Delsarte–Yudin and Cohn–Woo three-point bounds for 11 particles on the sphere S³ with the logarithmic repulsion −ln r

N = 11 classical particles lie on the unit sphere in ℝ⁴, and r is the chord between two. The energy E sums −ln r over all 55 pairs, and E₀ is its minimum.

Bounds are rounded outwards (lower ones down, upper ones up). The percentages that pairs and triples leave or close come from the printed bounds.

With t = x·y = 1 − r²/2, a pair has f(t) = −½ ln(2 − 2t). The zonal polynomials of S³ are P₁ = t, P₂ = (4t² − 1)/3, P₃ = 2t³ − t, P₄ = (16t⁴ − 12t² + 1)/5, … By the addition theorem, each structure factor S_k = 1 + (2/11) Σ_pairs P_k(t) is a sum of squares. For h = Σ c_k P_k,
E = 60.5 c₀ − 5.5 h(1) + Σ_pairs (f − h) + 5.5 Σ_(k≥1) c_k S_k,
so E₀ ≥ 60.5 c₀ − 5.5 h(1) if h ≤ f and c₁, c₂, … ≥ 0.

Where should h touch f? The uniform moments are ⟨t^j⟩ = 0, 1/4, 0, 1/8, … If S₁ to S_m vanished, a particle's 10 partners would have Σ t^j = 11⟨t^j⟩ − 1 = −1, 7/4, −1, 3/8, … up to j = m. Rule m, the Gauss or Radau quadrature for these sums, puts w partners at each root t of a polynomial. As f's derivatives are nonnegative, its Hermite interpolant there is an h ≤ f. Each has c_k ≥ 0, and proves E₀ ≥ 5.5 Σ w f. The last column is the rule's own 1 + Σ w P_(m+1)(t), which no real configuration can make negative. All entries are calculated from the unrounded t and w.
m | polynomial | t (w) | f(t) | lower bound | S_(m+1)
1 | 10t + 1 | −1/10 (10) | −0.3942 | −21.69 | −2.2
2 | (t + 1)(12t − 1) | −1 (1.69), 1/12 (8.31) | −0.6931, −0.3031 | −20.300 | −1.4
3 | 8t² + 4t − 1 | −0.683 (3.27), 0.183 (6.73) | −0.6069, −0.2455 | −19.9979 | 1.1
At m = 4, the rule has a root outside (−1, 1). Rule 3 has S₅ = 2.8, S₆ = 0.39, S₇ = 0, S₈ = 1.4, S₉ = 1.2, and nothing negative up to k = 16, so by duality those degrees add nothing.

For an explicit h of degree 3, round the nodes to −0.7, −0.7, 0.2, 0.2 (doubled where h is tangent). Calculated unrounded and shown to 6 decimals, f's divided differences are
order 0: −0.611888, −0.611888, −0.235002, −0.235002
order 1: 0.294118, 0.418762, 0.625
order 2: 0.138494, 0.229153
order 3: 0.100733
h = −0.611888 + 0.294118(t + 0.7) + 0.138494(t + 0.7)² + 0.100733(t + 0.7)²(t − 0.2)
= −0.348015 + 0.509163t + 0.259373t² + 0.100733t³
= −0.283172 + 0.559529 P₁ + 0.19453 P₂ + 0.050366 P₃.
Here f − h = (t + 0.7)²(t − 0.2)² f⁽⁴⁾(ξ)/24 ≥ 0, h(1) = 0.521253 and E₀ ≥ −19.999.

Could real particles follow rule 3? Call its shells A, B. The polynomials ℓ_a = Σ ℓ_ak P_k that are 1 on shell a and 0 on the others are 0.2113 − 1.1547 P₁, 0.7887 + 1.1547 P₁. Sums of their products would be uniform averages, so a pair in shell c, at t, would carry 11 Σ ℓ_ak ℓ_bk P_k(t)/n_k − ℓ_a(1)δ_bc − ℓ_b(1)δ_ac triangles with the other sides a and b, where n_k = 1, 4 counts harmonics. The table uses the unrounded t and ℓ.
ab on c | Gram determinant | count
AA on A | −1.037 | −0.126
AB on A | 0.204 | 2.394
BB on A | 0.421 | 4.338
AA on B | 0.204 | 1.162
AB on B | 0.421 | 2.106
BB on B | 0.912 | 3.626
The count is negative for AA on A. About one particle, each of its B partners would see others at azimuthal cosines −0.741 (×2.106), 0.155 (×3.626), so (from the unrounded values) their structure factors on S² would start 0, 0, 0.39, 1.28, 2.8, −0.14, first negative at k = 6.

For three distinct particles x, y, z let u = x·y, v = x·z, p = y·z − uv and q = (1 − u²)(1 − v²). The zonal polynomials of the azimuths about x become Q₀ = 1, Q₁ = p, Q₂ = (3p² − q)/2, Q₃ = (5p³ − 3pq)/2, Q₄ = (35p⁴ − 30p²q + 3q²)/8, Q₅ = (63p⁵ − 70p³q + 15pq²)/8, … Averaged over triples, M_k[i, j] = 9⟨u^i v^j Q_k⟩ + ⟨u^(i+j) (1 − u²)^k⟩ is positive semidefinite, by the same addition theorem, and the Gram determinant requires q ≥ p². A semidefinite program adds this up to total degree D, and interval arithmetic verifies its bound.
D | moments | nearest shells t (w) with w > 0.06, uncertified | lower bound | seconds
6 | 22 | −1 (0.1), −0.68 (2.9), −0.16 (0.8), 0.2 (6.2) | −19.9838 | 0.2
8 | 40 | −0.72 (2.8), −0.21 (0.9), 0.14 (4.4), 0.3 (1.9) | −19.9606 | 0.2
10 | 66 | −0.73 (2.3), −0.55 (0.8), −0.01 (2), 0.23 (4.8), 0.45 (0.1) | −19.9590 | 0.4
12 | 101 | −0.74 (1.7), −0.6 (1.5), −0.19 (0.5), 0.18 (4.4), 0.26 (1.9) | −19.9559 | 2.6
14 | 146 | …, −0.69 (1.9), −0.4 (0.9), −0.05 (0.5), 0.19 (4.9), 0.29 (1.1) | −19.9549 | 9.2
16 | 203 | …, −0.46 (1), −0.23 (0.4), 0.14 (2.4), 0.24 (3.8), 0.36 (0.1) | −19.9545 | 38

The best of 1000 numerical descents has, numerically, the same distances around every particle. Its pairs lie at t = −0.801 (×11), −0.299 (×11), 0.122 (×11), 0.147 (×11), 0.330 (×11), where f = −0.6408, −0.4772, −0.2814, −0.2669, −0.1460 (at the unrounded t). Its verified energy gives −19.9545 ≤ E₀ ≤ −19.9361. Random positions average −13.750, so the correlation energy (the amount that the upper bound saves) is 6.186. Pairs alone leave 1.0% of the correlation energy. Triples close 22.8% of that at D = 6, 60.4% at D = 8, 62.9% at D = 10, 68.0% at D = 12, 69.6% at D = 14 and 70.2% at D = 16, leaving 0.30%.

At D = 8 the gain over pairs (uncertified) falls to 88% without M₀, 35% without M₁ and 62% without M₂. It stays above 95% without any one of q ≥ p², M₃ and M₄. At D = 16, S₁ to S₅ are 0, 0.0016, 0.078, 1.2, 2.4 in the relaxed optimum (where 0 means under 10⁻⁴) and 0, 0.0055, 0, 1.6, 1.8 in the trial. On the trial, the certificate's slack comes from penalized triangles (47%), M₄ (20%), M₅ (14%), M₂ (11%) and smaller terms (8%). No pair's slack can exceed the gap, so interval bounds on it show that a ground state has every r ≥ 0.35.